A ground-state bootstrap for a spin-½ chain with XZ and YY terms

Each site n ∈ ℤ has a spin ½, with Pauli matrices Xₙ, Yₙ, Zₙ, and

H = Σₙ [XₙZₙ₊₁ + 0.75 YₙYₙ₊₁].

Without a trial state, bound ⟨YₙYₙ₊₁⟩ and the energy per site, e, in every translation-invariant ground state.

Bounds are rounded outwards (lower ones down, upper ones up). Widths and percentages come from the printed bounds.

A ground state is stationary and no local operator A can lower its energy, so ⟨[H, A]⟩ = 0 and ⟨A†[H, A]⟩ ≥ 0. Here

[H, Xₙ] = 2i(Xₙ₋₁Yₙ − 0.75Yₙ₋₁Zₙ − 0.75ZₙYₙ₊₁),
[H, Yₙ] = 2i(−Xₙ₋₁Xₙ + ZₙZₙ₊₁),
[H, Zₙ] = 2i(0.75Yₙ₋₁Xₙ + 0.75XₙYₙ₊₁ − YₙZₙ₊₁).

A semidefinite program over locally translation-invariant density matrices on three spins gives only ⟨YₙYₙ₊₁⟩ ≥ −1. Each line adds one equation, or the real part of one inequality, rescaled and with its strings translated to the origin. It was picked for its gain and brevity, from up to 12 violated ones tried at that step. Its value at the previous optimum and the program's new bound follow. Any last steps that gained almost nothing are left out.
- A = Y₁ − Y₂ − iX₁X₂: ⟨12X₁Z₂ − Y₁Y₂ − 4Z₁X₂ − 4X₁X₃⟩ ≤ −4 (was 1.00), and now ⟨YₙYₙ₊₁⟩ ≥ −0.945.

Starting afresh from ⟨YₙYₙ₊₁⟩ ≤ 1:
- A = Z₂ − iY₁X₂: ⟨4X₁Z₂ + 6Y₁Y₂ + 3Y₁Y₃⟩ ≤ −3 (was 9.00), and now ⟨YₙYₙ₊₁⟩ ≤ 0.182.
- A = X₁Z₂ − 3Z₁X₂: ⟨2X₁Z₂ + 15Y₁Y₂ − 9Y₁Y₃⟩ ≤ 0 (was 7.36), and now ⟨YₙYₙ₊₁⟩ ≤ 0.026.
- A = 2Z₂ − 2iY₁X₂ − iZ₁Y₂: ⟨12X₁Z₂ + 27Y₁Y₂ − 6Z₁X₂ + 12Y₁Y₃ − 8Z₁Z₃⟩ ≤ −12 (was −9.13), and now ⟨YₙYₙ₊₁⟩ ≤ −0.017.

Starting afresh from e ≤ 1.176:
- A = Z₁ + 2X₂ − 2iX₁Y₂: ⟨40X₁Z₂ + 35Y₁Y₂ + 20Z₁X₂ + 6Y₁Y₃⟩ ≤ −22 (was 65.99), and now e ≤ −0.176.
- A = Y₂ + 2iX₁X₂ + iZ₁Z₂: ⟨24X₁Z₂ + 11Y₁Y₂ − 8Z₁X₂ − 12Y₁Y₃ − 4Z₁Z₃⟩ ≤ −8 (was 4.03), and now e ≤ −0.282.
- A = X₁ − 2Z₂ + 2iY₁X₂: ⟨12X₁Z₂ + 27Y₁Y₂ − 6Z₁X₂ − 8X₁X₃ + 12Y₁Y₃⟩ ≤ −12 (was 8.38), and now e ≤ −0.382.

The state may be averaged over complex conjugation and over the Pauli strings that commute with H, which settles many equations. With the remaining ones that fit the window (for single strings A within it), and the inequalities of all A on k adjacent spins, the bounds are as follows. Widths are those of e, relative to the estimate |e| ≈ 1.04836 from the trial state below.

spins | k | equations | ⟨YₙYₙ₊₁⟩ | e | width / |e| | time
3 | 2 | 0 | −0.933 to −0.092 | −1.176 to −0.583 | 57% | 0.07 s
4 | 3 | 6 | −0.801 to −0.364 | −1.176 to −0.832 | 33% | 0.1 s
5 | 4 | 18 | −0.751 to −0.498 | −1.101 to −0.927 | 17% | 2 s
6 | 4 | 96 | −0.748 to −0.528 | −1.101 to −0.965 | 13% | 6 s

A matrix-product state of bond dimension 32 has ⟨YₙYₙ₊₁⟩ = −0.6933 and proves e ≤ −1.04836. On six spins:

conditions | ⟨YₙYₙ₊₁⟩
equations only | −0.891 to 0.891
equations, k = 1 | −0.891 to 0.305
equations, k = 2 | −0.831 to −0.127
equations, k = 3 | −0.754 to −0.470
equations, k = 4 | −0.748 to −0.528
e ≤ −1.04836 only | −0.867 to −0.518
equations, k = 4, e ≤ −1.04836 | −0.741 to −0.596

The interval from commutators, of width 0.220, is 1.6 times narrower than the one from the trial energy, of width 0.349. On six spins positivity alone gives e ≥ −1.101, and commutators add nothing to these digits. Without a trial state, the best bounds are −0.748 ≤ ⟨YₙYₙ₊₁⟩ ≤ −0.528 and −1.101 ≤ e ≤ −0.965. They come from the first table's row for six spins. The programs' certificates are not printed.